The dipole moment μ_z of SiF⁺ from energy bounds alone

SiF⁺ has a bond of 1.54 Å, with z pointing from Si to F. Ĥ is the Coulomb Hamiltonian of 10 electrons (12 more are frozen) in 8 orbitals: 5σ² 6σ² 2π⁴ 7σ² of Hartree–Fock (RHF) in cc-pVTZ, and the span of their 3 most occupied MP2 natural virtuals. Its rounded integrals define a finite-basis problem, not the continuum one. Energies are in mEh, with totals counted from E(RHF) = −388.157 Eh. The Fock levels are 5σ −1898 (88% on F), 6σ −1055 (81% on F), 2π −955 (94% on F), 7σ −758 (90% on Si), 3π 284 and 8σ 646. Percentages are uncertified weights of orbitals on atoms and, below, of vectors in excitations i → a of the RHF determinant (only the largest are listed).

ψ is the lowest of 328 ¹A₁ states (in C₂v), and A is the dipole moment μ_z, Σqz over all charges q, about the centre of nuclear charge (in D). Operators are projected on these states. Enclose ⟨A⟩ in ψ from the concavity of the lowest energy of Ĥ + λA, using a sharp floor under the second level and these trial states, found anew at each λ in fixed orbitals: configuration interaction truncated by excitation rank. Bounds are rounded outwards. Widths are taken from the printed bounds; other table entries, intermediate steps and diagnostics use unrounded values.

As exceptions, the worked example's bounds on ⟨A⟩, its δ, each λ* and ratios quoted in the text come from the printed numbers. The Ritz bound U is rounded up, and Temple's L down.

Shell by shell, RHF gives 19.928 (frozen electrons) − 2×3.951 (5σ) − 2×3.780 (6σ) − 4×4.084 (2π) + 2×4.135 (7σ) ≈ −3.60. A's spectrum lies between A₋ = −17.7 and A₊ = 21.1. With ψ as a trial state, the lowest ¹A₁ level of Ĥ + λ(A + 3.6) obeys E₀(λ) ≤ E₀(0) + λ(⟨A⟩ + 3.6). So ⟨A⟩ is enclosed by a Ritz bound U ≥ E₀(0) and Temple's L = E − σ²/(β − E) ≤ E₀(±λ), where E and σ are a trial state's mean energy and spread. β is the second level (at λ = 0, 97% 2π → 3π) rounded down, and is proved by an untimed Cholesky factorization after lifting the lowest state. λ is in mEh per D.

CISDT (127 functions) has U = −88.9. At λ = 50, L = −106.82 − 83.728²/(755 + 106.82) ≈ −115.0, so ⟨A⟩ ≥ −3.6 + (−115.0 + 88.9)/50 ≈ −4.2. At λ = −50, L = −121.67 − 136.34²/(520 + 121.67) ≈ −150.7, so ⟨A⟩ ≤ −3.6 + (−88.9 + 150.7)/50 ≈ −2.3.
λ | E | σ | β | L | ⟨A⟩
−200 | −469.0 | 162 | −164 | −555.4 | ≤ −1.2
−100 | −195.8 | 153 | 325 | −240.8 | ≤ −2.0
−50 | −121.7 | 136 | 520 | −150.7 | ≤ −2.3
−20 | −96.7 | 122 | 621 | −117.6 | ≤ −2.1
−10 | −91.9 | 117 | 651 | −110.4 | ≤ −1.4
0 | −89.0 | 112 | 680 | −105.3 | –
10 | −88.0 | 106 | 706 | −102.3 | ≥ −5.0
20 | −89.1 | 101 | 730 | −101.6 | ≥ −4.3
50 | −106.8 | 83.7 | 755 | −115.0 | ≥ −4.2
100 | −197.1 | 65.2 | 555 | −202.8 | ≥ −4.8
200 | −707.4 | 156 | −458 | −805.2 | ≥ −7.2

Summed over excited states, the uncertified curvature −E₀″(0) is χ = 2×2.67²/1110 (65% 7σ → 8σ) + 2×1.53²/1446 (31% 6σ → 8σ) + 2×1.27²/1470 (29% 6σ → 8σ) + 2×0.741²/2029 (63% 5σ → 8σ) + … ≈ 0.0199. If the uncertainty δ = U − L(0) = 16.4 and χ stayed constant, ±λ would give a width of 2δ/λ + χλ, which is least, 1.6, at λ* = √(32.8/0.0199) ≈ 41. Of the actual 1.9, rounding aside, about 58% comes from curvature, 36% from the errors of L and the rest from the error of U. Upper bounds E cannot replace L: doing so at λ = ±2 would claim [−3.4223, −3.3827], and miss the true −3.3746.

For each trial space, trying round λ in a range set by λ*, the excitation gap and A's spread, and with the width in units of 0.223, the distance from RHF's −3.598 to the uncertified true −3.375:
trial | dimension | ms each | δ | λ* | best λ tried | lower | upper | width
RHF | 1 | <0.1 | 380 | 200 | 100, −50 | −11 | 8 | 85
CISD | 44 | 0.3 | 29 | 54 | ±50 | −4.8 | −2.2 | 12
CISDT | 127 | 0.7 | 16 | 41 | ±50 | −4.2 | −2.3 | 8.5
CISDTQ | 251 | 2 | 1.5 | 12 | ±10 | −3.64 | −3.12 | 2.3
CISDTQ5 | 309 | 4 | 0.047 | 2.2 | ±2 | −3.417 | −3.329 | 0.39

From CISDT to CISDTQ5, δ shrinks 340-fold and the width 22-fold. The RHF value, −3.5982, is first excluded by CISDTQ5, and that proves that correlation in this space raises ⟨A⟩ by 0.181 to 0.270 D. ⟨A⟩ is negative, as CISD is the first to prove. Of the uncertified shift, 0.223, changes of occupation (chiefly 6σ −0.015, 2π −0.045, 7σ −0.007, 3π +0.047 and 8σ +0.021) supply 0.168. The other 0.055 is off-diagonal, A_pq times the density matrix, with its largest terms from 2π–3π (4×1.09×0.0229 ≈ 0.10), 7σ–8σ (2×2.11×(−0.0121) ≈ −0.051) and 6σ–7σ (2×2.35×0.00624 ≈ 0.029).

Varying Si–F, with new orbitals but λ kept near its best value above, CISDTQ5 gives:
Si–F | RHF value | β − U | δ | λ | lower | upper
1.30 Å | −2.08 | 820 | 0.024 | ±2 | −1.930 | −1.877
1.54 Å | −3.6 | 772 | 0.047 | ±2 | −3.417 | −3.329
1.80 Å | −5.48 | 744 | 0.052 | ±2 | −5.26 | −5.13
2.10 Å | −7.63 | 577 | 0.053 | ±1 | −7.33 | −7.15
2.50 Å | −10.05 | 398 | 0.095 | ±1 | −9.35 | −9.02

So ⟨A⟩ falls at each step from 1.30 Å to 2.50 Å.